Raising a lower bound with dressed operators: 10 electrons in 7 orbitals of the molecule NN=C=O

The molecule CH₂N₂O (SMILES NN=C=O, with its heavy atoms numbered from the left). Its heavy atoms lie in the xy plane. Bond lengths in Å: N2–C 1.19; C–O 1.16. We keep 10 electrons in 7 localized RHF/6-31G orbitals, and freeze the other 20. Filled in the mean field: 1 = sp(O), 2 = π(C–O), 3 = πz(C–O), 4 = π(N2–C), 5 = πz(N2–C). Empty: 6 = πz*(N2–C–O), 7 = π*(N2–C–O).

Let a_p and b_p remove an up and a down electron from orbital p, and E_pq = a_p†a_q + b_p†b_q. Then H = Σ h_pq E_pq + ½ Σ (pq|rs) (E_pq E_rs − δ_qr E_ps) is defined by these rounded integrals, with h_pq = h_qp and (pq|rs) = (qp|rs) = (rs|pq). Any others are set to zero. That can drop small repulsion integrals, apart from their mean field, which we add to h. With that and the rounding, this H is only a model of the active space. Energies are in millihartree.
h11 = −5082, h22 = −4716, h33 = −4738, h44 = −3705, h55 = −3697, h66 = −3754, h77 = −3809, h12 = 6, h14 = 14, h17 = 9, h24 = −12, h27 = −400, h35 = −77, h36 = −390, h47 = 125, h56 = 162
(11|11) = 880, (11|22) = 648, (11|33) = 664, (11|44) = 223, (11|55) = 229, (11|66) = 392, (11|77) = 413, (22|22) = 651, (22|33) = 602, (22|44) = 276, (22|55) = 280, (22|66) = 424, (22|77) = 468, (33|33) = 671, (33|44) = 266, (33|55) = 281, (33|66) = 444, (33|77) = 439, (44|44) = 611, (44|55) = 527, (44|66) = 435, (44|77) = 448, (55|55) = 572, (55|66) = 468, (55|77) = 429, (66|66) = 527, (66|77) = 491, (77|77) = 542
(12|12) = 84, (13|13) = 89, (16|16) = 30, (17|17) = 34, (23|23) = 29, (24|24) = 13, (26|26) = 10, (27|27) = 113, (35|35) = 14, (36|36) = 102, (37|37) = 10, (45|45) = 33, (46|46) = 20, (47|47) = 95, (56|56) = 119, (57|57) = 12, (67|67) = 21
(11|12) = 3, (11|14) = −4, (11|17) = 11, (11|24) = −28, (11|27) = 179, (11|35) = −15, (11|36) = 176, (11|47) = −62, (11|56) = −68, (22|12) = −3, (22|14) = −3, (22|24) = −9, (22|27) = 122, (22|35) = 5, (22|36) = 103, (22|47) = −71, (22|56) = −74, (33|14) = −3, (33|24) = −9, (33|27) = 112, (33|36) = 131, (33|47) = −62, (33|56) = −80, (44|14) = 3, (44|17) = −4, (44|24) = −5, (44|27) = −71, (44|35) = −8, (44|36) = −65, (44|47) = 106, (44|56) = 89, (55|14) = 3, (55|17) = −6, (55|27) = −65, (55|35) = −5, (55|36) = −75, (55|47) = 67, (55|56) = 88, (66|17) = −4, (66|24) = 15, (66|27) = −30, (66|35) = 22, (66|36) = −34, (66|47) = −16, (66|56) = −32, (77|12) = −3, (77|17) = −8, (77|24) = 17, (77|27) = −31, (77|35) = 20, (77|36) = −20, (77|47) = −25, (77|56) = −36
(12|14) = −12, (12|17) = 50, (12|27) = −3, (13|15) = −10, (13|16) = 48, (14|17) = −8, (14|47) = 3, (15|16) = −7, (16|46) = −4, (17|36) = 3, (17|47) = −3, (23|26) = 9, (23|37) = 10, (23|45) = 3, (23|46) = −4, (23|57) = −4, (23|67) = 13, (24|27) = −27, (24|35) = 10, (24|36) = −19, (24|47) = −23, (24|56) = −19, (25|26) = −3, (25|37) = −3, (25|46) = −3, (25|57) = −3, (25|67) = 3, (26|34) = −3, (26|37) = 10, (26|45) = −4, (26|67) = −4, (27|35) = −18, (27|36) = 88, (27|47) = −5, (27|56) = −3, (34|45) = −3, (34|46) = −6, (34|57) = −3, (35|36) = −20, (35|47) = −20, (35|56) = −33, (36|47) = −11, (36|56) = −5, (37|45) = −4, (37|67) = −4, (45|46) = 14, (45|57) = 10, (45|67) = 14, (46|57) = 11, (47|56) = 80, (57|67) = −4

E₀ is the lowest energy of this finite-basis H for 10 electrons with total spin 0. ⟨H⟩ is linear in the moments γ_pq = ⟨E_pq⟩ and Γ(pq|rs) = ⟨E_pq E_rs⟩ − δ_qr γ_ps, the spin-free one- and two-electron reduced density matrices (RDMs). As H is real, we can take the state to be real, with γ_pq = γ_qp and Γ(pq|rs) = Γ(rs|pq) = Γ(qp|sr). Minimizing ⟨H⟩ over all values of the moments that meet a chosen set of necessary conditions is a semidefinite program, and gives a lower bound (the variational 2-RDM method, or bootstrap).

Our operators are the excitations E_pq, the triplet excitations M_pq = √6 b_p†a_q, the singlet pairs S_pq = b_q a_p + b_p a_q, the triplet pairs T_pq = √6 a_q a_p, the hole pairs S† and T†, and c_p = √2 a_p and c†. The square roots only clear fractions. Averaging a state over all directions of its spin leaves γ and Γ unchanged, so we always do so, for trial states too. Then γ and Γ determine the averages of our operators' products. Normal ordering gives
⟨E_pq†E_rs⟩ = δ_pr γ_qs + Γ(qp|rs)
⟨S_pq†S_rs⟩ = Γ(pr|qs) + Γ(ps|qr)
⟨T_pq†T_rs⟩ = Γ(pr|qs) − Γ(ps|qr)
For holes, add 2δ_pq w_rs + 2δ_rs w_pq − δ_ps w_rq − δ_rq w_ps to each Γ(pq|rs), where w = δ − γ.

The N-representability conditions that we impose are:
- Sum rules, two for the number of electrons and one for the total spin: Σ γ_pp = 10, Σ_r Γ(pq|rr) = 9γ_pq and Σ_r Γ(pr|rq) = −3γ_pq.
- Box bounds: 0 ≤ γ_pp ≤ 2, 0 ≤ Γ(pp|qq) ≤ 4, and any other γ is within ±1 and Γ within ±2.
- ⟨A†A⟩ ≥ 0 for each single operator A above.
- The square O†O has ⟨O†O⟩ ≥ 0 for every real combination O of the operators in a chosen basis, so that their moment matrix ⟨A†B⟩ is positive semidefinite. It has a block for each type of operator, and the constant 1 counts as type E. Complete blocks give the P (S, T), Q (S†, T†) and G (E, M) conditions.

This H is small enough to diagonalize, so we do that first. To make a trial state, we take the main kets of the exact lowest state, and optimize and round their amplitudes. This trial state, which we don't normalize, gives an upper bound. In its kets, pq creates the singlet pair a_p†b_q† + a_q†b_p†, and pp creates a_p†b_p†.
ψ = 500|11 22 33 44 55⟩ − 48|11 22 33 44 66⟩ − 39|11 33 44 55 77⟩ − 36|11 22 44 55 66⟩ − 34|11 22 33 55 77⟩ − 26|11 27 36 44 55⟩ − 24|11 22 33 47 56⟩ − 14|11 22 36 44 55⟩ − 10|11 22 33 47 55⟩ − 9|11 22 33 44 56⟩ − 9|11 27 33 44 55⟩ − 9|11 27 44 55 66⟩ − 9|11 36 44 55 77⟩ − 8|11 22 33 47 66⟩ + 8|11 22 36 47 55⟩ − 7|11 22 33 55 66⟩ − 7|11 22 33 56 77⟩ − 7|11 22 35 44 66⟩ − 6|22 33 44 55 66⟩ − 6|22 33 44 55 77⟩ + 5|11 22 33 45 67⟩ − 5|11 24 33 55 77⟩ + 5|11 27 33 44 66⟩ + 5|11 33 44 66 77⟩ − 4|11 22 33 44 77⟩ − 4|11 22 35 47 66⟩ + 4|11 22 36 55 77⟩ + 4|11 22 47 55 66⟩ + 4|11 22 55 66 77⟩ + 4|11 23 44 55 67⟩ + 4|11 27 33 44 56⟩ + 4|11 33 44 56 77⟩ − 3|11 24 33 56 77⟩ − 3|11 24 36 55 77⟩ − 3|11 27 35 44 66⟩ + 2|11 24 35 66 77⟩
Its energy is U ≈ −25102.371, and its correlation energy, counted from its first ket, is 71. The orbitals hold 2.00, 1.97, 1.97, 1.98, 1.97, 0.06 and 0.05 electrons. By the gap we mean U minus the lower bound, and by a gain or loss a rise or fall of the lower bound. We also solve with complete blocks beforehand, and use that bound and E₀ to judge our progress and decide when to stop.

We start with these operators in the basis:
Complete blocks: M, T
The bound is then −27368.

The solver's cost grows with the size of the moment matrix, so here we add dressed operators: fixed combinations of up to 7 terms, each of which takes only one row. To find candidates, we take the matrix that each block would have if it were complete, as 1 − θ times its value at the minimizer plus θ times its value in ψ. We search it for small submatrices with a negative eigenvalue, and round the lowest eigenvectors of the most promising. There are three ways to use each: imposing only its own square, adding it to the basis as one operator, so that it can mix with the others in its block, and adding each of its terms separately. Each way includes the one before. At each step we try each candidate as one operator, and keep the one that gains most. Afterwards we compare the three ways for the winner and a random sample of the others. Choices are made before rounding, and ties or very near ties are broken arbitrarily. Gains, losses and computed bounds follow from the rounded gaps, so a very small gain or loss shows as zero. Moments, matrix entries, weights and other diagnostics are each rounded from unrounded values, so they can disagree in the last digits, or show as zero when small. Numbers are computed in floating point unless they are called proved. Proved bounds are rounded outwards, and the windows between them come from the printed numbers, as do percentages. By the minimizer we mean the optimal moments, taken near their analytic centre if they aren't unique.

The dual solution is a certificate: it writes ⟨H⟩ as the bound plus nonnegative terms, such as weighted squares. A term's slack is its value in ψ, so the slacks add up to the gap and show where the bound, or ψ, falls short. In a tight certificate, an operator's square can therefore have a large weight only if the operator nearly annihilates ψ. A certificate's split into squares isn't unique, so squares that we quote in different places can come from different splits. If a square averages to −v at the minimizer, forcing it up to zero should raise the bound by about kv²/2, where k is its stiffness. A new operator often gains more than that, since it allows other squares too. One extra solve gives the stiffness of every square: 1/k = gᵀ(∇²Φ)⁻¹g, where g is the gradient of that average with respect to the independent moments, and Φ = −μ Σ log det is the interior-point solver's barrier, summed over the blocks and scalar inequalities, at the central path's point with μ = gap/200.

Step 1. The gap is 2266. We try 15 candidates, and show 5.
Slack in each block or other part of the certificate, leaving out any that rounds to zero: single operators 21, M 1643, T 602.
Terms with most slack, taking at most one from each block: the square of T46 + 0.97 T23 + 0.89 T45 − 0.88 T57 + … with weight 21 has 287; the square of M65 + 0.6 M35 + 0.53 M74 + 0.49 M24 + … with weight 32 has 282.
The minimizer has Γ(11|11) = 0.86 (2.00 in ψ), Γ(12|17) = −0.57 (0.00 in ψ; coefficient 100 in ⟨H⟩, counting every term with this moment), γ77 = 1.43 (0.05 in ψ), γ11 = 1.43, γ22 = 1.43, Γ(22|77) = 2.00 and Γ(27|72) = −1.14. For O = S11† + S27†,
⟨O†O⟩ = [4 − 4γ11 + 2Γ(11|11)] + [2 − γ22 − γ77 + Γ(22|77) + Γ(27|72)] + 4Γ(12|17) = 0.00 + 0.00 − 2.28 = −2.28, against 0.03 in ψ.
θ | O | ⟨O†O⟩ | in ψ | k | kv²/2 | gain from its square | as one operator | as separate terms
0 | E11 + 0.8 E27 + 0.8 E72 + 0.7 E36 + 0.7 E63 − 0.6 E44 − 0.6 E55 | −19 | 1.8 | 11 | 1986 | 994 | 994 | 1077
0.7 | E11 + E27 − E44 + 0.8 E36 | −8.9 | 0.15 | 20 | 792 | 438 | 438 | 470
0 | S11 + 0.9 S22 + 0.9 S33 + 0.9 S66 + 0.9 S77 + 0.8 S44 + 0.8 S55 | −12 | 13 | 3.1 | 223 | 139 | 139 | 189
0.7 | S27 + S56 + 0.9 S36 + 0.9 S47 + 0.1 S11 | −1.9 | 0.23 | 17 | 31 | 18 | 18 | 77
0 | S11† + S27† | −2.3 | 0.03 | 170 | 450 | 121 | 121 | 126
We keep E11 + 0.8 E27 + 0.8 E72 + 0.7 E36 + 0.7 E63 − 0.6 E44 − 0.6 E55. To see why E55 and E11 go together, note that E55|11 22 33 44 55⟩ = E11|11 22 33 44 55⟩. So this ket of ψ is annihilated by E55 − E11. Its square averages to 0.052 in ψ, against 3.9 for E55 alone.

Step 2. The gap is 1272. We try 15 candidates, and show 5.
Slack by part: single operators 13, E 158, M 725, T 376.
The off-diagonal moments that lower the minimizer's energy most, relative to ψ, are Γ(27|33) = −1.26 (−0.06 in ψ; coefficient 224 in ⟨H⟩), Γ(22|36) = −1.19 (−0.10 in ψ; coefficient 206 in ⟨H⟩), Γ(44|56) = −0.98 (−0.06 in ψ; coefficient 178 in ⟨H⟩) and Γ(47|56) = −1.08 (−0.20 in ψ; coefficient 160 in ⟨H⟩).
The minimizer has γ77 = 1.39 (0.05 in ψ) and γ66 = 1.39 (0.06 in ψ). For A = S44†, B = S55†, C = S66† and D = S77†,
⟨A†A⟩ = 4 − 4γ44 + 2Γ(44|44) = 0
⟨A†B⟩ = 2Γ(45|45) = −1.20, ⟨B†B⟩ = 4 − 4γ55 + 2Γ(55|55) = 0
⟨A†C⟩ = 2Γ(46|46) = −1.18, ⟨B†C⟩ = 2Γ(56|56) = −1.13, ⟨C†C⟩ = 4 − 4γ66 + 2Γ(66|66) = 1.04
⟨A†D⟩ = 2Γ(47|47) = −1.03, ⟨B†D⟩ = 2Γ(57|57) = −1.12, ⟨C†D⟩ = 2Γ(67|67) = −0.64, ⟨D†D⟩ = 4 − 4γ77 + 2Γ(77|77) = 1.10
So O = A + B + 0.7C + 0.7D has ⟨O†O⟩ = −8.2, against 2.8 in ψ.
θ | O | ⟨O†O⟩ | in ψ | k | kv²/2 | gain from its square | as one operator | as separate terms
0 | E47 + E56 + E65 + E74 − 0.9 E11 + 0.7 E44 + 0.7 E55 | −17 | 3.5 | 8.7 | 1257 | 504 | 504 | 563
0 | S47 + S56 + 0.9 S44 + 0.9 S55 | −5.3 | 6.2 | 10 | 140 | 62 | 62 | 66
0.7 | S56 + 0.9 S47 + 0.7 S27 + 0.6 S36 − 0.4 S66 − 0.4 S77 − 0.2 S24 | −1.8 | 0.23 | 17 | 28 | 22 | 22 | 32
0 | S44† + S55† + 0.7 S66† + 0.7 S77† | −8.2 | 2.8 | 16 | 538 | 131 | 131 | 217
0 | T27† + T36† | −4.5 | <0.01 | 13 | 132 | 64 | 64 | 64
We keep E47 + E56 + E65 + E74 − 0.9 E11 + 0.7 E44 + 0.7 E55. Note that E44|11 22 33 44 55⟩ = E11|11 22 33 44 55⟩. So this ket of ψ is annihilated by E44 − E11. Its square averages to 0.035 in ψ, against 3.9 for E44 alone.

Step 3. The gap is 768. We try 17 candidates, and show 6.
Off the diagonal, the energy is lowered most by Γ(27|33) = −1.14 (−0.06 in ψ; coefficient 224 in ⟨H⟩), Γ(44|56) = −1.14 (−0.06 in ψ; coefficient 178 in ⟨H⟩), Γ(22|36) = −0.92 (−0.10 in ψ; coefficient 206 in ⟨H⟩) and Γ(22|56) = 0.98 (−0.05 in ψ; coefficient −148 in ⟨H⟩).
The minimizer has γ77 = 1.37 (0.05 in ψ) and Γ(27|33) = −1.14 (−0.06 in ψ; coefficient 224 in ⟨H⟩). For A = T37†, B = T23† and C = T34†,
⟨A†A⟩ = 6 − 3γ33 − 3γ77 + Γ(33|77) − Γ(37|73) = 0.01
⟨A†B⟩ = 3γ27 + Γ(23|37) − Γ(27|33) = 1.69, ⟨B†B⟩ = 6 − 3γ22 − 3γ33 + Γ(22|33) − Γ(23|32) = 0
⟨A†C⟩ = −3γ47 + Γ(33|47) − Γ(34|73) = 1.37, ⟨B†C⟩ = 3γ24 + Γ(23|34) − Γ(24|33) = −0.41, ⟨C†C⟩ = 6 − 3γ33 − 3γ44 + Γ(33|44) − Γ(34|43) = 1.37
So O = A − 0.9B − 0.5C has ⟨O†O⟩ = −4.4, against 0.03 in ψ.
θ | O | ⟨O†O⟩ | in ψ | k | kv²/2 | gain from its square | as one operator | as separate terms
0 | E44 + 0.9 E56 + 0.9 E65 − 0.8 E22 − 0.6 E33 + 0.4 E55 | −10 | 1.4 | 6.6 | 330 | 172 | 280 | 569
0 | E22 − E44 − E56 − 0.9 E65 | −8.2 | 1.3 | 5.5 | 185 | 103 | 138 | 296
0.7 | E44 + E56 − 0.8 E22 − 0.6 E33 + 0.5 E55 + 0.5 E65 | −8.7 | 0.44 | 9.4 | 356 | 183 | 313 | 569
0 | S44 + 0.9 S55 + 0.7 S66 + 0.6 S77 | −2.7 | 6.3 | 11 | 40 | 34 | 34 | 34
0 | T37† − 0.9 T23† − 0.5 T34† | −4.4 | 0.03 | 17 | 165 | 98 | 98 | 113
0 | T45† + T46† | −3.6 | 0.03 | 10 | 65 | 44 | 44 | 45
We keep E44 + E56 − 0.8 E22 − 0.6 E33 + 0.5 E55 + 0.5 E65. Note that E55|11 22 33 44 55⟩ = E22|11 22 33 44 55⟩. So this ket of ψ is annihilated by E55 − E22. Its square averages to 0.089 in ψ, against 3.9 for E55 alone.

Step 4. The gap is 455. We try 16 candidates, and show 5.
Terms with most slack: the square of E44 − 0.92 E11 + 0.79 E55 − 0.65 E27 + … with weight 98 has 142; the square of M66 + 0.74 M24 + 0.49 M77 + 0.49 M55 + … with weight 44 has 45.
Off the diagonal, the energy is lowered most by Γ(27|33) = −0.97 (−0.06 in ψ; coefficient 224 in ⟨H⟩), Γ(11|36) = −0.65 (−0.08 in ψ; coefficient 352 in ⟨H⟩), Γ(22|36) = −1.05 (−0.10 in ψ; coefficient 206 in ⟨H⟩) and Γ(11|27) = −0.36 (−0.04 in ψ; coefficient 358 in ⟨H⟩).
The minimizer has Γ(33|47) = 0.48 (−0.05 in ψ; coefficient −124 in ⟨H⟩) and Γ(47|55) = −0.49 (−0.07 in ψ; coefficient 134 in ⟨H⟩). For A = E47, B = E33, C = E55 and D = E74,
⟨A†A⟩ = γ77 + Γ(47|74) = 0.32
⟨A†B⟩ = Γ(33|47) = 0.48, ⟨B†B⟩ = γ33 + Γ(33|33) = 2.78
⟨A†C⟩ = Γ(47|55) = −0.49, ⟨B†C⟩ = Γ(33|55) = 2.66, ⟨C†C⟩ = γ55 + Γ(55|55) = 2.83
⟨A†D⟩ = Γ(47|47) = −0.38, ⟨B†D⟩ = Γ(33|47) = 0.48, ⟨C†D⟩ = Γ(47|55) = −0.49, ⟨D†D⟩ = γ44 + Γ(47|74) = 1.12
So O = A − 0.9B + 0.9C + 0.6D has ⟨O†O⟩ = −2.3, against 0.61 in ψ.
θ | O | ⟨O†O⟩ | in ψ | k | kv²/2 | gain from its square | as one operator | as separate terms
0 | E47 − 0.9 E33 + 0.9 E55 + 0.6 E74 | −2.3 | 0.61 | 7.3 | 19 | 21 | 193 | 240
0.7 | E47 + E55 − 0.9 E33 − 0.8 E22 − 0.8 E36 + 0.7 E44 + 0.4 E74 | −6.0 | 0.33 | 5.0 | 90 | 88 | 207 | 293
0.7 | E22 − E55 − 0.8 E47 + 0.7 E36 | −2.0 | 0.10 | 10 | 20 | 19 | 128 | 180
0 | S66 + S77 + 0.6 S22 + 0.6 S33 + 0.6 S44 + 0.6 S55 | −1.8 | 4.3 | 4.2 | 7 | 6 | 6 | 7
0 | S22† + S33† + 0.9 S11† + 0.9 S44† + 0.8 S55† + 0.7 S66† + 0.7 S77† | −12 | 2.2 | 1.5 | 108 | 89 | 89 | 133
We keep E47 + E55 − 0.9 E33 − 0.8 E22 − 0.8 E36 + 0.7 E44 + 0.4 E74. Note that E33|11 22 33 44 55⟩ = E44|11 22 33 44 55⟩. So this ket of ψ is annihilated by E33 − E44. Its square averages to 0.069 in ψ, against 3.9 for E33 alone.

Step 5. The gap is 247.6. We try 18 candidates, and show 6.
Terms with most slack: the square of E36 + 0.82 E27 + 0.82 E72 + 0.72 E63 + … with weight 43 has 93; the square of M77 + 0.92 M66 + 0.55 M24 + 0.35 M35 + … with weight 25 has 20.
Off the diagonal, the energy is lowered most by Γ(11|27) = −0.53 (−0.04 in ψ; coefficient 358 in ⟨H⟩), Γ(11|36) = −0.55 (−0.08 in ψ; coefficient 352 in ⟨H⟩), Γ(27|33) = −0.49 (−0.06 in ψ; coefficient 224 in ⟨H⟩) and Γ(33|36) = −0.35 (−0.05 in ψ; coefficient 262 in ⟨H⟩).
The minimizer has γ66 = 0.54 (0.06 in ψ) and Γ(33|44) = 3.23 (3.90 in ψ). For A = T34†, B = T26† and C = T57†,
⟨A†A⟩ = 6 − 3γ33 − 3γ44 + Γ(33|44) − Γ(34|43) = 0.07
⟨A†B⟩ = Γ(23|64) − Γ(24|63) = −0.76, ⟨B†B⟩ = 6 − 3γ22 − 3γ66 + Γ(22|66) − Γ(26|62) = 0.48
⟨A†C⟩ = Γ(35|47) − Γ(37|45) = 0.44, ⟨B†C⟩ = Γ(25|67) − Γ(27|65) = 0.15, ⟨C†C⟩ = 6 − 3γ55 − 3γ77 + Γ(55|77) − Γ(57|75) = 0
So O = A + 0.7B − 0.7C has ⟨O†O⟩ = −1.5, against 0.04 in ψ.
θ | O | ⟨O†O⟩ | in ψ | k | kv²/2 | gain from its square | as one operator | as separate terms
0 | E27 − 0.8 E24 + 0.8 E36 − 0.7 E66 + 0.5 E11 + 0.5 E72 + 0.4 E63 | −2.8 | 1.2 | 10 | 39 | 34.4 | 68.5 | 135.0
0.7 | E26 + 0.7 E76 + 0.6 E15 − 0.6 E34 + 0.6 E45 + 0.3 E67 | −1.4 | 0.02 | 8.4 | 8.2 | 8.9 | 8.9 | 16.2
0 | S11† + S22† + S33† + 0.9 S44† + 0.8 S55† + 0.6 S66† + 0.6 S77† | −7.6 | 1.5 | 2.2 | 64 | 44.6 | 44.6 | 71.1
0 | S11† + S22† | −0.70 | 0.034 | 130 | 32 | 23.3 | 23.3 | 24.1
0 | T34† + 0.7 T26† − 0.7 T57† | −1.5 | 0.04 | 10 | 11 | 11.7 | 11.7 | 12.0
0.7 | T24† + T36† + 0.8 T27† − 0.6 T14† + 0.6 T35† − 0.5 T47† | −3.9 | <0.01 | 1.7 | 13 | 12.0 | 12.0 | 18.1
We keep E27 − 0.8 E24 + 0.8 E36 − 0.7 E66 + 0.5 E11 + 0.5 E72 + 0.4 E63. Since E36 puts an electron into the nearly full πz(C–O), it nearly annihilates ψ, and its square averages to only 0.043 there.

Step 6. The gap is 179.1. We try 17 candidates, and show 6.
Off the diagonal, the energy is lowered most by Γ(11|36) = −0.22 (−0.08 in ψ; coefficient 352 in ⟨H⟩), Γ(47|56) = −0.44 (−0.20 in ψ; coefficient 160 in ⟨H⟩), Γ(11|27) = −0.14 (−0.04 in ψ; coefficient 358 in ⟨H⟩) and Γ(27|55) = 0.15 (−0.04 in ψ; coefficient −130 in ⟨H⟩).
The minimizer has Γ(13|13) = −0.10 (0.00 in ψ; coefficient 89 in ⟨H⟩) and Γ(33|33) = 1.77 (1.96 in ψ). For A = S11†, B = S33†, C = S22† and D = S66†,
⟨A†A⟩ = 4 − 4γ11 + 2Γ(11|11) = 0
⟨A†B⟩ = 2Γ(13|13) = −0.20, ⟨B†B⟩ = 4 − 4γ33 + 2Γ(33|33) = 0
⟨A†C⟩ = 2Γ(12|12) = −0.18, ⟨B†C⟩ = 2Γ(23|23) = −0.14, ⟨C†C⟩ = 4 − 4γ22 + 2Γ(22|22) = 0
⟨A†D⟩ = 2Γ(16|16) = −0.39, ⟨B†D⟩ = 2Γ(36|36) = −0.54, ⟨C†D⟩ = 2Γ(26|26) = −0.20, ⟨D†D⟩ = 4 − 4γ66 + 2Γ(66|66) = 3.47
So O = A + B + 0.8C + 0.3D has ⟨O†O⟩ = −1.3, against 0.21 in ψ.
θ | O | ⟨O†O⟩ | in ψ | k | kv²/2 | gain from its square | as one operator | as separate terms
0 | E45 + E54 + 0.9 E23 + 0.9 E67 + 0.9 E76 + 0.8 E32 | −2.4 | 0.01 | 1.3 | 3.7 | 6.5 | 6.5 | 7.8
0.7 | E45 + 0.8 E32 + 0.7 E67 + 0.6 E76 | −0.83 | 0.021 | 11 | 3.8 | 6.3 | 6.3 | 6.7
0.7 | S47 + 0.9 S56 + 0.7 S36 − 0.7 S66 − 0.7 S77 + 0.65 S27 − 0.1 S55 | −0.36 | 0.15 | 16 | 1.0 | 2.7 | 2.7 | 3.1
0 | S22† + S44† + S55† + 0.9 S11† + 0.9 S33† + 0.5 S66† + 0.5 S77† | −4.6 | 0.83 | 2.1 | 22 | 26.3 | 26.3 | 46.3
0 | S11† + S33† + 0.8 S22† + 0.3 S66† | −1.3 | 0.21 | 16 | 14 | 14.7 | 14.7 | 28.2
0.7 | S22† + 0.9 S11† + 0.9 S33† + 0.9 S44† + 0.9 S55† + 0.3 S66† + 0.3 S77† | −3.7 | 0.15 | 3.6 | 25 | 33.3 | 33.3 | 46.3
We keep S22† + 0.9 S11† + 0.9 S33† + 0.9 S44† + 0.9 S55† + 0.3 S66† + 0.3 S77†. Since S55† puts an electron into the nearly full πz(N2–C), it nearly annihilates ψ, and its square averages to only 0.038 there.

Step 7. The gap is 145.8. We try 15 candidates, and show 5.
Slack by part: single operators 5, E 93, M 41, S† 3, T 4.
The minimizer has Γ(24|35) = −0.08 (0.01 in ψ; coefficient 20 in ⟨H⟩) and Γ(47|56) = −0.52 (−0.20 in ψ; coefficient 160 in ⟨H⟩). For A = T45†, B = T23† and C = T67†,
⟨A†A⟩ = 6 − 3γ44 − 3γ55 + Γ(44|55) − Γ(45|54) = 0.06
⟨A†B⟩ = Γ(24|35) − Γ(25|34) = −0.12, ⟨B†B⟩ = 6 − 3γ22 − 3γ33 + Γ(22|33) − Γ(23|32) = 0.03
⟨A†C⟩ = Γ(46|57) − Γ(47|56) = 0.73, ⟨B†C⟩ = Γ(26|37) − Γ(27|36) = 0.45, ⟨C†C⟩ = 6 − 3γ66 − 3γ77 + Γ(66|77) − Γ(67|76) = 5.45
So O = A + 0.9B − 0.2C has ⟨O†O⟩ = −0.37, against 0.067 in ψ.
θ | O | ⟨O†O⟩ | in ψ | k | kv²/2 | gain from its square | as one operator | as separate terms
0 | E47 + 0.9 E56 + 0.5 E36 + 0.4 E65 + 0.4 E74 + 0.2 E63 | −0.76 | 0.34 | 41 | 12 | 20.8 | 44.1 | 71.3
0.7 | E56 + 0.9 E47 + 0.3 E36 − 0.3 E53 + 0.2 E65 + 0.2 E74 | −0.48 | 0.027 | 35 | 4.0 | 13.9 | 54.3 | 76.4
0 | S11† + 0.8 S27† | −0.13 | 0.017 | 310 | 2.6 | 4.9 | 8.1 | 8.9
0 | T45† + 0.9 T23† − 0.2 T67† | −0.37 | 0.067 | 15 | 1.0 | 3.6 | 3.6 | 3.7
0 | T17† + 0.9 T36† | −0.23 | 0.001 | 3.2 | 0.1 | 0.2 | 0.2 | 0.2
We keep E56 + 0.9 E47 + 0.3 E36 − 0.3 E53 + 0.2 E65 + 0.2 E74. Note that E56|11 22 33 47 56⟩ = 2 E74|11 22 33 44 55⟩ and E56|11 22 33 45 67⟩ = −E74|11 22 33 44 55⟩. In ψ, |11 22 33 47 56⟩, |11 22 33 45 67⟩ and |11 22 33 44 55⟩ have amplitudes −24, 5 and 500, so they cancel in E56 + 0.11 E74. Its square averages to 0.024 in ψ, against 0.044 for E56 alone.

Step 8. The gap is 91.5. We try 15 candidates, and show 5.
Terms with most slack: the square of E36 − 0.89 E44 − 0.83 E55 + 0.68 E27 + … with weight 90 has 39.
The minimizer has Γ(11|11) = 1.90 (2.00 in ψ) and Γ(13|16) = −0.05 (0.00 in ψ; coefficient 96 in ⟨H⟩). For A = S11† and B = S36†,
⟨A†A⟩ = 4 − 4γ11 + 2Γ(11|11) = 0
⟨A†B⟩ = 2Γ(13|16) = −0.10, ⟨B†B⟩ = 2 − γ33 − γ66 + Γ(33|66) + Γ(36|63) = 0.04
So O = A + 0.8B has ⟨O†O⟩ = −0.13, against 0.018 in ψ.
θ | O | ⟨O†O⟩ | in ψ | k | kv²/2 | gain from its square | as one operator | as separate terms
0 | E24 − E55 + 0.9 E33 + 0.8 E17 + 0.6 E42 + 0.4 E35 | −0.70 | 0.17 | 5.6 | 1.4 | 2.4 | 5.5 | 20.3
0 | S67 − 0.7 S57 − 0.5 S37 − 0.4 S26 + 0.2 S45 | −0.062 | 0.087 | 45 | 0.1 | 0.3 | 0.3 | 0.4
0 | S22† − S33† − S55† + 0.9 S44† − 0.2 S66† + 0.2 S77† | −0.93 | 0.031 | 4.4 | 1.9 | 3.1 | 3.1 | 14.9
0 | S11† + 0.8 S36† | −0.13 | 0.018 | 290 | 2.5 | 4.8 | 8.1 | 9.4
0 | T25† − 0.8 T45† − 0.7 T23† − 0.5 T16† + 0.4 T26† + 0.1 T67† | −0.81 | 0.026 | 8.1 | 2.7 | 5.8 | 5.8 | 6.8
We keep S11† + 0.8 S36†.

Step 9. The gap is 83.4. We try 15 candidates, and show 5.
Off the diagonal, the energy is lowered most by Γ(11|27) = −0.13 (−0.04 in ψ; coefficient 358 in ⟨H⟩), Γ(11|36) = −0.17 (−0.08 in ψ; coefficient 352 in ⟨H⟩) and Γ(11|56) = 0.15 (−0.05 in ψ; coefficient −136 in ⟨H⟩).
The minimizer has Γ(11|56) = 0.15 (−0.05 in ψ; coefficient −136 in ⟨H⟩). For A = E56, B = E11, C = E44 and D = E74,
⟨A†A⟩ = γ66 + Γ(56|65) = 0.05
⟨A†B⟩ = Γ(11|56) = 0.154, ⟨B†B⟩ = γ11 + Γ(11|11) = 3.88
⟨A†C⟩ = Γ(44|56) = 0.020, ⟨B†C⟩ = Γ(11|44) = 3.83, ⟨C†C⟩ = γ44 + Γ(44|44) = 3.81
⟨A†D⟩ = Γ(47|56) = −0.32, ⟨B†D⟩ = Γ(11|47) = −0.05, ⟨C†D⟩ = Γ(44|47) = −0.07, ⟨D†D⟩ = γ44 + Γ(47|74) = 1.88
So O = A − 0.7B + 0.7C + 0.2D has ⟨O†O⟩ = −0.18, against 0.050 in ψ.
θ | O | ⟨O†O⟩ | in ψ | k | kv²/2 | gain from its square | as one operator | as separate terms
0 | E56 − 0.7 E11 + 0.7 E44 + 0.2 E74 | −0.18 | 0.050 | 84 | 1.4 | 3.5 | 7.6 | 21.9
0.7 | E45 + E54 + E67 + 0.9 E76 | −0.50 | 0.048 | 5.3 | 0.7 | 1.8 | 1.8 | 4.4
0.7 | S22† − 0.8 S33† + 0.7 S11† − 0.7 S55† − 0.1 S66† + 0.1 S77† | −0.42 | 0.007 | 21 | 1.9 | 4.0 | 4.4 | 8.2
0 | S11† + 0.8 S22† | −0.11 | 0.024 | 240 | 1.5 | 1.8 | 2.3 | 3.0
0 | T24† + T35† − 0.9 T14† + 0.7 T36† + 0.6 T27† | −1.0 | <0.01 | 1.6 | 0.8 | 0.8 | 0.8 | 2.5
We keep E56 − 0.7 E11 + 0.7 E44 + 0.2 E74.

Step 10. The gap is 75.8. We try 17 candidates, and show 6.
The minimizer has Γ(44|55) = 3.77 (3.90 in ψ) and Γ(46|57) = −0.03 (0.07 in ψ; coefficient 22 in ⟨H⟩). For A = S45† and B = S67†,
⟨A†A⟩ = 2 − γ44 − γ55 + Γ(44|55) + Γ(45|54) = 0
⟨A†B⟩ = Γ(46|57) + Γ(47|56) = −0.31, ⟨B†B⟩ = 2 − γ66 − γ77 + Γ(66|77) + Γ(67|76) = 1.84
So O = A + 0.2B has ⟨O†O⟩ = −0.050, against 0.035 in ψ.
θ | O | ⟨O†O⟩ | in ψ | k | kv²/2 | gain from its square | as one operator | as separate terms
0 | E27 + 0.4 E11 + 0.4 E36 − 0.4 E55 − 0.3 E66 + 0.2 E63 + 0.2 E72 | −0.24 | 0.032 | 200 | 5.8 | 13.6 | 25.8 | 39.9
0.7 | E27 − 0.3 E53 + 0.1 E63 + 0.1 E72 | −0.10 | 0.010 | 350 | 1.8 | 4.8 | 14.3 | 28.3
0 | S67 − 0.6 S57 − 0.4 S37 − 0.3 S26 + 0.1 S23 + 0.1 S45 | −0.039 | 0.036 | 78 | 0.1 | 0.4 | 0.4 | 0.4
0 | S22† − 0.9 S33† + 0.8 S44† − 0.8 S55† − 0.2 S66† + 0.2 S77† | −0.46 | 0.044 | 7.0 | 0.7 | 1.5 | 1.5 | 5.9
0 | S45† + 0.2 S67† | −0.050 | 0.035 | 780 | 1.0 | 1.6 | 1.6 | 2.1
0.7 | T46† + T57† | −0.28 | 0.009 | 25 | 1.0 | 4.4 | 4.4 | 4.4
We keep E27 + 0.4 E11 + 0.4 E36 − 0.4 E55 − 0.3 E66 + 0.2 E63 + 0.2 E72.

Step 11. The gap is 50.0. We try 18 candidates, and show 5.
Off the diagonal, the energy is lowered most by Γ(27|36) = −0.33 (−0.21 in ψ; coefficient 176 in ⟨H⟩), Γ(11|36) = −0.14 (−0.08 in ψ; coefficient 352 in ⟨H⟩) and Γ(47|56) = −0.30 (−0.20 in ψ; coefficient 160 in ⟨H⟩).
The minimizer has Γ(45|67) = −0.12 (−0.02 in ψ; coefficient 28 in ⟨H⟩), γ55 = 1.93, γ66 = 0.13, Γ(45|54) = −1.90 and Γ(67|76) = −0.07. For O = E45 + 0.9 E76,
⟨O†O⟩ = [γ55 + Γ(45|54)] + 0.81[γ66 + Γ(67|76)] + 1.8Γ(45|67) = 0.030 + 0.049 − 0.216 = −0.137, against 0.020 in ψ.
θ | O | ⟨O†O⟩ | in ψ | k | kv²/2 | gain from its square | as one operator | as separate terms
0 | E45 + 0.9 E76 | −0.14 | 0.020 | 120 | 1.2 | 3.2 | 3.2 | 3.2
0.7 | E67 + 0.7 E32 + 0.7 E45 + 0.7 E54 + 0.6 E76 + 0.5 E25 | −0.46 | 0.019 | 13 | 1.4 | 3.5 | 3.5 | 5.6
0.7 | E76 + 0.9 E45 + 0.7 E23 | −0.23 | 0.006 | 58 | 1.5 | 3.3 | 3.3 | 3.9
0.7 | S22† − S33† − 0.9 S55† + 0.6 S44† − 0.2 S66† + 0.1 S77† | −0.52 | 0.014 | 8.7 | 1.2 | 2.1 | 2.2 | 5.1
0.7 | T25† − 0.8 T23† − 0.8 T34† − 0.7 T45† + 0.1 T67† | −0.67 | 0.014 | 12 | 2.7 | 6.1 | 6.1 | 6.4
We keep T25† − 0.8 T23† − 0.8 T34† − 0.7 T45† + 0.1 T67†.

Step 12. The gap is 43.9. We try 17 candidates, and show 6.
Slack by part: single operators 0.9, E 16.8, M 22.1, S† 2.7, T 1.2, T† 0.2.
Terms with most slack: the square of E55 − 0.89 E27 + 0.88 E44 − 0.85 E36 + … with weight 97 has 10; the square of M37 + 0.73 M67 + 0.21 M25 + 0.18 M32 + … with weight 54 has 3.5.
The minimizer has Γ(44|55) = 3.81 (3.90 in ψ) and Γ(46|57) = −0.02 (0.07 in ψ; coefficient 22 in ⟨H⟩). For A = S45† and B = S67†,
⟨A†A⟩ = 2 − γ44 − γ55 + Γ(44|55) + Γ(45|54) = 0
⟨A†B⟩ = Γ(46|57) + Γ(47|56) = −0.31, ⟨B†B⟩ = 2 − γ66 − γ77 + Γ(66|77) + Γ(67|76) = 1.84
So O = A + 0.2B has ⟨O†O⟩ = −0.050, against 0.035 in ψ.
θ | O | ⟨O†O⟩ | in ψ | k | kv²/2 | gain from its square | as one operator | as separate terms
0 | E76 + 0.8 E45 + 0.7 E23 + 0.6 E67 + 0.5 E54 | −0.37 | 0.017 | 17 | 1.2 | 2.8 | 2.8 | 5.9
0.7 | E45 + E67 + E76 + 0.8 E54 + 0.7 E23 + 0.7 E32 | −0.66 | 0.011 | 4.2 | 0.9 | 2.4 | 2.4 | 6.2
0 | E76 + 0.9 E45 + 0.8 E23 | −0.29 | 0.005 | 51 | 2.1 | 5.2 | 5.2 | 5.4
0 | S67 − 0.3 S37 − 0.2 S46 − 0.2 S57 + 0.1 S23 + 0.1 S45 | −0.041 | 0.016 | 340 | 0.3 | 0.8 | 0.8 | 1.0
0 | S45† + 0.2 S67† | −0.050 | 0.035 | 900 | 1.1 | 1.4 | 1.4 | 2.0
0.7 | S33† − 0.9 S22† + 0.9 S55† − 0.5 S44† + 0.2 S66† − 0.1 S77† | −0.49 | 0.013 | 10 | 1.2 | 1.7 | 2.1 | 5.0
We keep E76 + 0.9 E45 + 0.8 E23.

Step 13. The gap is 38.7. We try 16 candidates, and show 5.
θ | O | ⟨O†O⟩ | in ψ | k | kv²/2 | gain from its square | as one operator | as separate terms
0.7 | E16 − E37 − 0.5 E13 − 0.4 E15 − 0.3 E67 | −0.20 | 0.008 | 6.0 | 0.1 | 0.2 | 0.3 | 0.6
0 | S33† − 0.7 S22† + 0.6 S55† + 0.4 S12† + 0.2 S66† | −0.26 | 0.032 | 27 | 0.9 | 1.1 | 1.2 | 2.5
0.7 | S33† − 0.8 S22† + 0.6 S55† + 0.5 S12† + 0.2 S66† − 0.05 S77† | −0.29 | 0.024 | 21 | 0.9 | 1.1 | 1.2 | 2.9
0 | S44† + 0.1 S77† | −0.056 | 0.0071 | 790 | 1.2 | 0.6 | 0.9 | 1.0
0 | T13† − T15† | −0.12 | 0 | 73 | 0.5 | 0.9 | 0.9 | 1.0
We keep S33† − 0.8 S22† + 0.6 S55† + 0.5 S12† + 0.2 S66† − 0.05 S77†.

Step 14. The gap is 37.5. We try 14 candidates, and show 6.
θ | O | ⟨O†O⟩ | in ψ | k | kv²/2 | gain from its square | as one operator | as separate terms
0 | E36 + 0.3 E55 − 0.3 E77 − 0.2 E44 + 0.2 E72 + 0.1 E63 | −0.070 | 0.048 | 200 | 0.5 | 1.2 | 3.8 | 11.8
0 | S44† + 0.5 S47† + 0.3 S56† − 0.2 S24† + 0.1 S77† | −0.082 | 0.0084 | 230 | 0.8 | 1.1 | 1.1 | 1.8
0.7 | S23† + S45† + 0.2 S67† | −0.14 | 0.010 | 120 | 1.2 | 1.6 | 1.6 | 1.6
0 | S23† + 0.1 S67† | −0.026 | 0.0037 | 2500 | 0.8 | 0.6 | 0.6 | 0.7
0 | S45† + 0.1 S67† | −0.028 | 0.0032 | 1500 | 0.6 | 0.5 | 0.5 | 0.5
0.7 | T57† + 0.9 T46† + 0.8 T34† − 0.7 T45† − 0.6 T25† | −0.47 | 0.016 | 9.4 | 1.0 | 2.8 | 2.9 | 4.5
We keep E36 + 0.3 E55 − 0.3 E77 − 0.2 E44 + 0.2 E72 + 0.1 E63.

Step 15. The gap is 33.7. We try 13 candidates, and show 4.
Off the diagonal, the energy is lowered most by Γ(11|36) = −0.14 (−0.08 in ψ; coefficient 352 in ⟨H⟩), Γ(47|56) = −0.31 (−0.20 in ψ; coefficient 160 in ⟨H⟩), Γ(27|36) = −0.29 (−0.21 in ψ; coefficient 176 in ⟨H⟩) and Γ(44|47) = −0.08 (−0.03 in ψ; coefficient 212 in ⟨H⟩).
θ | O | ⟨O†O⟩ | in ψ | k | kv²/2 | gain from its square | as one operator | as separate terms
0 | E56 + 0.4 E27 + 0.2 E74 + 0.1 E65 | −0.048 | 0.031 | 590 | 0.7 | 1.5 | 3.4 | 7.0
0 | S67 − 0.2 S37 + 0.2 S46 − 0.2 S57 + 0.13 S45 + 0.12 S23 | −0.0030 | 0.024 | 210 | <0.1 | 0.0 | 0.0 | 0.0
0 | S23† + 0.1 S67† | −0.028 | 0.0037 | 3000 | 1.2 | 1.0 | 1.0 | 1.0
0.7 | S23† + 0.9 S45† − 0.5 S13† + 0.2 S67† | −0.18 | 0.011 | 100 | 1.6 | 2.4 | 2.4 | 3.6
We keep E56 + 0.4 E27 + 0.2 E74 + 0.1 E65.

With 15 dressed operators, the bound is −25132.7 and the gap is 30.3. We stop here to keep the program small. The operators' squares alone would leave a gap of 285.2, and their separate terms (34 operators) would leave 18.44.
For comparison, a greedy search with up to 15 plain operators picks these, with the gap after each: E11, E27, E55 and E63 → 1503; E44 → 1220; E56 and E74 → 900; E33 → 655; E22 → 504; E36 → 357; E47 → 235.2; E66 → 137.8; E72 → 103.9; E65 → 70.0; the constant → 54.9.

Completing every block, which gives all of P, Q and G, would leave a gap of 2.922. Adding the T1 and T2 conditions as well, ⟨O†O + OO†⟩ ≥ 0 for every cubic O, would leave 0.469.

The sum-of-squares certificate for the conditions that we chose, rounded to rational numbers and verified in exact arithmetic, proves E₀ ≥ −25132.7. These are some of its main squares:
weight | operator | slack
153 | E27 + 0.68 E36 − 0.56 E55 + 0.49 E11 + … | 2.8
69 | M77 + 0.79 M27 + 0.57 M66 + 0.56 M22 + … | 1.3
55 | M37 + 0.45 M67 + 0.15 M32 − 0.1 M26 + … | 1.7
48 | M56 + 0.34 M35 + 0.31 M66 + 0.26 M53 + … | 0.9
42 | M47 − 0.38 M27 + 0.2 M42 + 0.2 M22 + … | 0.7
38 | E56 + 0.83 E27 − 0.72 E47 − 0.51 E44 + … | 1.3

With the trial state, we have proved −25132.7 ≤ E₀ ≤ −25102.3, a window of 30.4, or 43% of ψ's correlation energy. Our earlier diagonalization gave E₀ ≈ −25102.7, so the lower bound is off by 30.0 and the upper by 0.4.